A lower bound worked in full for H₂SiN, (5e, 4o)

The model geometry is planar C2v, with these bond lengths in Å: Si–N 1.65; each Si–H 1.49. Angle: H1–Si–H2 115°. H is the Coulomb Hamiltonian of 5 electrons in the 4 natural orbitals of a ²B₂ CASSCF/cc-pVDZ solution, with 9 inner orbitals (6 a₁, 1 b₁, 2 b₂) kept full.

Orbitals (C2v labels; main atomic weights):
1 (a₁): on N; N 2s 56%, N 2p 30%
2 (b₁): π(Si–N); N 2p 59%, Si 3p 40%
3 (b₂): N 2p
4 (b₁): π*(Si–N); Si 3p 58%, N 2p 41%

With E_pq = Σ_σ a†_pσ a_qσ, and leaving out the constant energy of the nuclei and inner orbitals, H = Σ h_pq E_pq + ½ Σ (pq|rs)(E_pq E_rs − δ_qr E_ps). The integrals below, rounded to whole millihartrees (mEh), define this finite model, whose lower bounds say nothing about the continuum. Those not related to them by permutation symmetry are zero.
h₁₁ = −2663, h₂₂ = −2099, h₃₃ = −2425, h₄₄ = −1762, h₂₄ = −580
(11|11) = 625, (22|22) = 441, (33|33) = 634, (44|44) = 412, (11|22) = 440, (11|33) = 555, (11|44) = 424, (22|33) = 463, (22|44) = 413, (33|44) = 431
(12|12) = 46, (13|13) = 78, (14|14) = 55, (23|23) = 21, (24|24) = 137, (34|34) = 15
(11|24) = 173, (12|14) = 42, (22|24) = 105, (23|34) = 16, (24|33) = 169, (24|44) = 84

Enclose its lowest doublet energy E by a trial state and a certificate short enough to check.

Energy bounds are rounded outwards (lower ones down, upper ones up), and floors on eigenvalues and the certificate's constant are rounded down. Gaps come from the printed energies.

The determinant Φ with occupations |2210⟩ has E₀ = 2h₁₁ + 2h₂₂ + h₃₃ + (11|11) + (22|22) + 4(11|22) + 2(11|33) + 2(22|33) − 2(12|12) − (13|13) − (23|23) = −7278. These orthogonal functions have its spin:
E₄₂²Φ/2, with coupling to Φ (24|24) = 137, lies −2h₂₂ + 2h₄₄ − (22|22) + (44|44) − 4(11|22) + 4(11|44) − 2(22|33) + 2(33|44) + 2(12|12) − 2(14|14) + (23|23) − (34|34) = 505 above it
E₃₂E₄₃Φ, with squared norm 2 and coupling to Φ −h₂₄ − 2(11|24) + (12|14) − (22|24) + 2(23|34) − (24|33) = 34
E₄₁²Φ/2, with coupling to Φ (14|14) = 55
On Φ and these, H − E₀ has the lower triangle [0; 137, 505; 34, 7, 404; 55, 46, 42, 1114]. The coefficients 1, −0.25, −0.06, −0.04 give E ≤ −7278 − 40.8491/1.0713 ≤ −7316.13. Full CI, which is numerically exact, gives E ≤ −7317.496, so the correlation energy E₀ − E is 39.496 mEh.

On 5 electrons, H is a sum over pairs of K = (h + h′)/4 + v, where h and h′ act on the pair's two electrons and v is their repulsion. A doublet has on average 4 singlet and 6 triplet pairs. Each costs at least K's lowest eigenvalue for its spin (the D condition). The normalized pair 11 has 2×(−2663)/4 + 625 = −706.5, and 12 has (−2663 − 2099)/4 + 440 ± 46. Here are K's blocks, as rounded lower triangles, each with a floor on its eigenvalues that was proved by exact elimination.
Singlet 11, 22, 24, 33, 44: [−706.5; 46.0, −608.5; 59.4, −56.6, −415.3; 78.0, 21.0, 22.6, −578.5; 55.0, 137.0, −86.3, 15.0, −469.0] ≥ −764.2
Singlet 12, 14: [−704.5; 70.0, −627.3] ≥ −745.9
Singlet 13: −639.0
Singlet 23, 34: [−647.0; 40.0, −600.8] ≥ −670.1
Triplet 12, 14: [−796.5; −14.0, −737.3] ≥ −799.7
Triplet 13: −795.0
Triplet 23, 34: [−689.0; −8.0, −630.8] ≥ −690.1
Triplet 24: at least −689.3
So E ≥ −4×764.2 − 6×799.7 = −7855.0, a gap of 1361% of the correlation energy.

Holes give the Q condition. The full shell has the Fock elements F₁₁ = −2663 + 625 + 2×440 − 46 + 2×555 − 78 + 2×424 − 55 = 621, F₂₂ = −2099 + 441 + 2×440 − 46 + 2×463 − 21 + 2×413 − 137 = 770, F₃₃ = −2425 + 634 + 2×555 − 78 + 2×463 − 21 + 2×431 − 15 = 993, F₄₄ = −1762 + 412 + 2×424 − 55 + 2×413 − 137 + 2×431 − 15 = 979 and F₂₄ = 235, and the energy tr(h + F) = −5586. Its 3 holes have −F for h and the same repulsion, and form 1.5 singlet and 1.5 triplet pairs.
Singlet 11, 22, 24, 33, 44: [4.0; 46.0, −329.0; 59.4, −17.7, −324.5; 78.0, 21.0, 22.6, −359.0; 55.0, 137.0, −47.4, 15.0, −567.0] ≥ −636.1
Singlet 12, 14: [−209.5; 97.5, −321.0] ≥ −377.6
Singlet 13: −174.0
Singlet 23, 34: [−397.5; 67.5, −540.0] ≥ −566.9
Triplet 12, 14: [−301.5; 13.5, −431.0] ≥ −432.4
Triplet 13: −330.0
Triplet 23, 34: [−439.5; −35.5, −570.0] ≥ −579.1
Triplet 24: −598.5
So E ≥ −5586 − 1.5×636.1 − 1.5×598.5 = −7437.9, a gap of 305%.

Subtracting squares first does better. Let γ_pq = ⟨E_pq⟩ and Γ_pq,rs = Σ_στ ⟨a†_pσ a†_qτ a_sτ a_rσ⟩ = Γ_qp,sr = Γ_rs,pq in a real state, so that ⟨H⟩ = Σ h_pq γ_pq + ½ Σ (pr|qs) Γ_pq,rs. ‖B‖² is ⟨B†B⟩ summed over any spin components, P†_pq = a†_p↑a†_q↓ + a†_q↑a†_p↓ (one term if p = q), T†_pq creates a normalized triplet pair, and σ_pq = a†_p σ a_q with Pauli's matrices.
s₁ = ‖P†₁₃‖² = 2 − γ₁₁ − γ₃₃ + Γ₁₃,₁₃ + Γ₁₃,₃₁
s₂ = ‖E₁₄ + 0.38E₁₂ + 0.06E₄₁‖² = 0.0036γ₁₁ + 0.1444γ₂₂ + γ₄₄ + 0.76γ₂₄ + 0.1444Γ₁₂,₂₁ + 1.0036Γ₁₄,₄₁ + 0.0456Γ₁₁,₂₄ + 0.12Γ₁₁,₄₄ + 0.76Γ₁₂,₄₁
s₃ = ‖T†₁₄ + 0.15T†₁₂‖² = 3.0675 − 1.53375γ₁₁ − 0.03375γ₂₂ − 1.5γ₄₄ − 0.45γ₂₄ + 0.01125Γ₁₂,₁₂ − 0.01125Γ₁₂,₂₁ + 0.5Γ₁₄,₁₄ − 0.5Γ₁₄,₄₁ + 0.15Γ₁₂,₁₄ − 0.15Γ₁₂,₄₁
s₄ = ‖σ₂₄ − 0.25σ₄₂ + 0.15σ₂₂ − 0.14σ₃₃‖² = 0.255γ₂₂ + 0.0588γ₃₃ + 3γ₄₄ + 0.9γ₂₄ − 0.0675Γ₂₂,₂₂ + 0.042Γ₂₃,₂₃ + 0.084Γ₂₃,₃₂ − 2.125Γ₂₄,₂₄ − 1.0625Γ₂₄,₄₂ − 0.0588Γ₃₃,₃₃ − 0.675Γ₂₂,₂₄ + 1.5Γ₂₂,₄₄ + 0.42Γ₂₃,₃₄ + 0.21Γ₂₃,₄₃
s₅ = ‖P†₁₁ + 0.78P†₃₃ + 0.41P†₂₂ + 0.17P†₄₄‖² = 1.8054 − γ₁₁ − 0.1681γ₂₂ − 0.6084γ₃₃ − 0.0289γ₄₄ + 0.5Γ₁₁,₁₁ + 0.08405Γ₂₂,₂₂ + 0.3042Γ₃₃,₃₃ + 0.01445Γ₄₄,₄₄ + 0.41Γ₁₁,₂₂ + 0.78Γ₁₁,₃₃ + 0.17Γ₁₁,₄₄ + 0.3198Γ₂₂,₃₃ + 0.0697Γ₂₂,₄₄ + 0.1326Γ₃₃,₄₄
s₆ = ‖P†₂₄ + 0.7P†₁₁ − 0.18P†₂₂‖² = 2.5224 − 0.49γ₁₁ − 1.0324γ₂₂ − γ₄₄ + 0.36γ₂₄ + 0.245Γ₁₁,₁₁ + 0.0162Γ₂₂,₂₂ + Γ₂₄,₂₄ + Γ₂₄,₄₂ − 0.126Γ₁₁,₂₂ + 1.4Γ₁₁,₂₄ − 0.36Γ₂₂,₂₄
s₇ = ‖σ₁₄ − 0.06σ₄₁‖² = 0.0108γ₁₁ + 3γ₄₄ − 2.0072Γ₁₄,₁₄ − 1.0036Γ₁₄,₄₁ + 0.36Γ₁₁,₄₄
s₈ = ‖E₁₂ − 0.38E₁₄ − 0.02E₄₁‖² = 0.0004γ₁₁ + γ₂₂ + 0.1444γ₄₄ − 0.76γ₂₄ + Γ₁₂,₂₁ + 0.1448Γ₁₄,₄₁ − 0.04Γ₁₁,₂₄ + 0.0152Γ₁₁,₄₄ − 0.76Γ₁₂,₄₁
s₉ = ‖P†₃₃ − 0.75P†₂₂ − 0.43P†₁₁ − 0.21P†₄₄‖² = 1.7915 − 0.1849γ₁₁ − 0.5625γ₂₂ − γ₃₃ − 0.0441γ₄₄ + 0.09245Γ₁₁,₁₁ + 0.28125Γ₂₂,₂₂ + 0.5Γ₃₃,₃₃ + 0.02205Γ₄₄,₄₄ + 0.3225Γ₁₁,₂₂ − 0.43Γ₁₁,₃₃ + 0.0903Γ₁₁,₄₄ − 0.75Γ₂₂,₃₃ + 0.1575Γ₂₂,₄₄ − 0.21Γ₃₃,₄₄
s₁₀ = ‖T†₁₂ − 0.15T†₁₄‖² = 3.0675 − 1.53375γ₁₁ − 1.5γ₂₂ − 0.03375γ₄₄ + 0.45γ₂₄ + 0.5Γ₁₂,₁₂ − 0.5Γ₁₂,₂₁ + 0.01125Γ₁₄,₁₄ − 0.01125Γ₁₄,₄₁ − 0.15Γ₁₂,₁₄ + 0.15Γ₁₂,₄₁

In ⟨H⟩ − 63.8s₁ − 159s₂ − 176.1s₃ − 75s₄ − 112s₅ − 62s₆ − 33.5s₇ − 17s₈ − 22s₉ − 12.9s₁₀, these coefficients change:
constant: −2×63.8 − 3.0675×176.1 − 1.8054×112 − 2.5224×62 − 1.7915×22 − 3.0675×12.9 ≥ −1105.37
γ₁₁: −2663 + 63.8 − 0.0036×159 + 1.53375×176.1 + 112 + 0.49×62 − 0.0108×33.5 − 0.0004×17 + 0.1849×22 + 1.53375×12.9 ≈ −2163.81
γ₂₂: −2099 − 0.1444×159 + 0.03375×176.1 − 0.255×75 + 0.1681×112 + 1.0324×62 − 17 + 0.5625×22 + 1.5×12.9 ≈ −2037.58
γ₃₃: −2425 + 63.8 − 0.0588×75 + 0.6084×112 + 22 ≈ −2275.47
γ₄₄: −1762 − 159 + 1.5×176.1 − 3×75 + 0.0289×112 + 62 − 3×33.5 − 0.1444×17 + 0.0441×22 + 0.03375×12.9 ≈ −1918.16
γ₂₄: −1160 − 0.76×159 + 0.45×176.1 − 0.9×75 − 0.36×62 + 0.76×17 − 0.45×12.9 = −1284.3
Γ₁₁,₁₁: 312.5 − 0.5×112 − 0.245×62 − 0.09245×22 ≈ 239.28
Γ₁₂,₁₂: 440 − 0.01125×176.1 − 0.5×12.9 ≈ 431.57
Γ₁₂,₂₁: 46 − 0.1444×159 + 0.01125×176.1 − 17 + 0.5×12.9 ≈ 14.47
Γ₁₃,₁₃: 555 − 63.8 = 491.2
Γ₁₃,₃₁: 78 − 63.8 = 14.2
Γ₁₄,₁₄: 424 − 0.5×176.1 + 2.0072×33.5 − 0.01125×12.9 ≈ 403.05
Γ₁₄,₄₁: 55 − 1.0036×159 + 0.5×176.1 + 1.0036×33.5 − 0.1448×17 + 0.01125×12.9 ≈ 14.78
Γ₂₂,₂₂: 220.5 + 0.0675×75 − 0.08405×112 − 0.0162×62 − 0.28125×22 ≈ 208.96
Γ₂₃,₂₃: 463 − 0.042×75 = 459.85
Γ₂₃,₃₂: 21 − 0.084×75 = 14.7
Γ₂₄,₂₄: 413 + 2.125×75 − 62 ≈ 510.38
Γ₂₄,₄₂: 137 + 1.0625×75 − 62 ≈ 154.69
Γ₃₃,₃₃: 317 + 0.0588×75 − 0.3042×112 − 0.5×22 ≈ 276.34
Γ₄₄,₄₄: 206 − 0.01445×112 − 0.02205×22 ≈ 203.9
Γ₁₁,₂₂: 46 − 0.41×112 + 0.126×62 − 0.3225×22 ≈ 0.8
Γ₁₁,₂₄: 84 − 0.0456×159 − 1.4×62 + 0.04×17 ≈ −9.37
Γ₁₁,₃₃: 78 − 0.78×112 + 0.43×22 = 0.1
Γ₁₁,₄₄: 55 − 0.12×159 − 0.17×112 − 0.36×33.5 − 0.0152×17 − 0.0903×22 ≈ 2.58
Γ₁₂,₁₄: 346 − 0.15×176.1 + 0.15×12.9 = 321.52
Γ₁₂,₄₁: 84 − 0.76×159 + 0.15×176.1 + 0.76×17 − 0.15×12.9 = 0.56
Γ₂₂,₂₄: 210 + 0.675×75 + 0.36×62 ≈ 282.95
Γ₂₂,₃₃: 21 − 0.3198×112 + 0.75×22 ≈ 1.68
Γ₂₂,₄₄: 137 − 1.5×75 − 0.0697×112 − 0.1575×22 ≈ 13.23
Γ₂₃,₃₄: 32 − 0.42×75 = 0.5
Γ₂₃,₄₃: 338 − 0.21×75 = 322.25
Γ₃₃,₄₄: 15 − 0.1326×112 + 0.21×22 ≈ 4.77
Sharing each, unrounded, among its equal moments gives new integrals, and a new K.
Singlet 11, 22, 24, 33, 44: [−603.36; 0.80, −600.88; −6.63, −26.96, −323.87; 0.10, 1.68, 22.63, −585.06; 2.58, 13.23, −108.24, 4.77, −551.29] ≥ −604.36
Singlet 12, 14: [−604.31; 0.50, −602.67] ≥ −604.46
Singlet 13: at least −604.43
Singlet 23, 34: [−603.71; 0.84, −602.41] ≥ −604.13
Triplet 12, 14: [−633.25; −0.06, −632.23] ≥ −633.26
Triplet 13: at least −632.83
Triplet 23, 34: [−633.11; −0.34, −632.41] ≥ −633.25
Triplet 24: at least −633.25
So E ≥ −1105.37 − 4×604.46 − 6×633.26 = −7322.77, a gap of 13%, and with the short trial state −7322.77 ≤ E ≤ −7316.13.

What each square buys, with the weights optimized afresh each time:
square | E ≥ with those up to it | E ≥ with all but it
s₁ | −7772 | −7416.0
s₂ | −7715 | −7621
s₃ | −7619 | −7564
s₄ | −7547 | −7455.8
s₅ | −7494.1 | −7466.9
s₆ | −7384.5 | −7406.0
s₇ | −7366.9 | −7379.7
s₈ | −7336.6 | −7366.9
s₉ | −7331.5 | −7336.6
s₁₀ | −7321.1 | −7331.5

A semidefinite program over all squares of aa, a†a† and a†a (DQG) certifies −7319.190 (a gap of 4.3%, in 0.03 s). Adding T1 and T2′, the sums of two squares of cubic operators whose three-electron terms cancel, gives −7317.497 (exact but for rounding).